Bounds on ground-state correlations in the spinless model with two repulsions on the triangular tube at n = 1/2

Spinless fermions move on an infinite one-dimensional lattice with sites A, B and C in each cell. Each cell's bonds, with the far end's cell offset in brackets, are of three types:
  α (legs): A–A(1), B–B(1), C–C(1), with t = 1, V = 2
  β (rungs): A–B, A–C, B–C, with t = 1.5, V = 2
  γ (farther pairs): A–B(1), A–C(1), B–A(1), B–C(1), C–A(1), C–B(1), with t = 0, V = 1
Each site has eight bonds.

  H = Σ_bonds [−t T_ij + V q_i q_j],

with T_ij = c†_i c_j + h.c. and q_i = n_i − ½. There are n = 1/2 fermions per site, or 3/2 per cell, and e is the ground-state energy per site. What can be proved about ⟨q(A0) q(B0)⟩ and ⟨T(A0,B0)⟩ and about other local means, in any ground state averaged over the translations and point symmetries of H? Sites are named by position, so B1 is site B of cell 1.

Bounds and proved ranges are rounded outwards (lower ends down, upper ends up), and a tiny safety margin can shift even round values. Percentages and ratios come from the printed numbers.

The state's expectation values (moments) have the given density, and obey four more kinds of constraint. Minimizing and maximizing a mean over all symmetric moments that do so is a semidefinite program, whose dual certifies the range.

Positivity: ⟨O†O⟩ ≥ 0 for every O on one bond, and for all linear combinations of the following. Operators are taken from windows: those of radius 0 to 5, counted in bonds, around the site A0 hold 1, 9, 15, 21, 27 and 33 sites. The largest supplies c_i. That of radius 1 supplies n_i; c†_i c_j; c_i c_j; q_i c_j; q_i c_l. Here a pair i, j is a bond; l is two bonds from i. Adjoints are included. Positivity is also imposed for all O on the sites A0 B0 C0 A1 B1 C1. These involve 276 moments and give e ≥ −1.2853.

Energy: a ground state lies below every trial state. Uncorrelated sites, filled at random, have energy 0. A Hartree–Fock state in a quadrupled cell (densities that differ by up to 0.18 on equivalent sites) gives e ≤ −1.2340. Matrix-product states of bond dimension 16, 40 and 100 give e ≤ −1.2493, −1.2526 and −1.2533. So the moments' energy is held below −1.2533.

Stationarity: ⟨[H, O]⟩ = 0 for every number-conserving O. A search among O of low degree gave four independent equations with no new moments, raising the bound to −1.2845.

Stability: the state is a ground state of H − μN for some chemical potential μ, so ⟨O†[H − μN, O]⟩ ≥ 0. This is imposed for linear combinations of one-site operators from the window of radius 1. Since μ is unknown, they have to conserve N. For Hermitian O it is the sum rule ⟨[O, [H, O]]⟩ ≥ 0:
  O = q(A0) gives 3⟨T(A0,B0)⟩ + 2⟨T(A0,A1)⟩ ≥ 0.

The table has the proved ranges as constraints are added, and then as some are weakened again.
constraints | ⟨q(A0) q(B0)⟩ | ⟨T(A0,B0)⟩ | seconds
single bonds and energy | −0.2500 to 0.2500 | −0.832 to 1.000 | <0.1
positivity and energy | −0.0834 to −0.0399 | 0.346 to 0.501 | 2
+ stationarity | −0.0834 to −0.0434 | 0.349 to 0.499 | 2
+ stability | −0.0834 to −0.0434 | 0.349 to 0.499 | 3
all four, with the mean-field ceiling −1.2340 | −0.0834 to −0.0295 | 0.305 to 0.500 | 2
no energy ceiling | −0.0834 to 0.2500 | −0.083 to 0.500 | 2
no energy ceiling and no stability | −0.0834 to 0.2500 | −0.500 to 0.500 | 2
For ⟨q(A0) q(B0)⟩, stationarity narrows the range by 8.0%. With no ceiling it is 8.3 times as wide. For ⟨T(A0,B0)⟩, stationarity narrows the range by 3.2%. With no ceiling it is 3.9 times as wide, and there stability cuts 42% of the range.

With all constraints, the proved ranges are these, beside uncertified values.
mean | bonds apart | proved range | best trial state | mean field
⟨T(A0,B0)⟩ | 1 | 0.349 to 0.499 | 0.496 | 0.500
⟨T(A0,A1)⟩ | 1 | 0.227 to 0.430 | 0.287 | 0.292
⟨T(A0,B1)⟩ | 1 | −0.162 to −0.074 | −0.142 | −0.146
⟨T(A0,A2)⟩ | 2 | 0.018 to 0.240 | 0.187 | 0.192
⟨T(A0,B2)⟩ | 2 | −0.163 to −0.016 | −0.093 | −0.096
⟨q(A0) q(B0)⟩ | 1 | −0.0834 to −0.0434 | −0.0712 | −0.0661
⟨q(A0) q(A1)⟩ | 1 | −0.116 to −0.020 | −0.039 | −0.023
⟨q(A0) q(B1)⟩ | 1 | −0.022 to 0.025 | −0.002 | −0.007
⟨q(A0) q(B2)⟩ | 2 | −0.052 to 0.051 | 0.001 | −0.002
⟨q(A0) q(A2)⟩ | 2 | −0.077 to 0.107 | −0.009 | −0.012

The ranges prove, for instance, ⟨q(A0) q(B1)⟩ > ⟨q(A0) q(B0)⟩. They exclude the mean-field value of ⟨T(A0,B0)⟩. The energy itself is known to 2.5% of the 1.2533 gained over the uncorrelated sites: −1.2845 ≤ e ≤ −1.2533.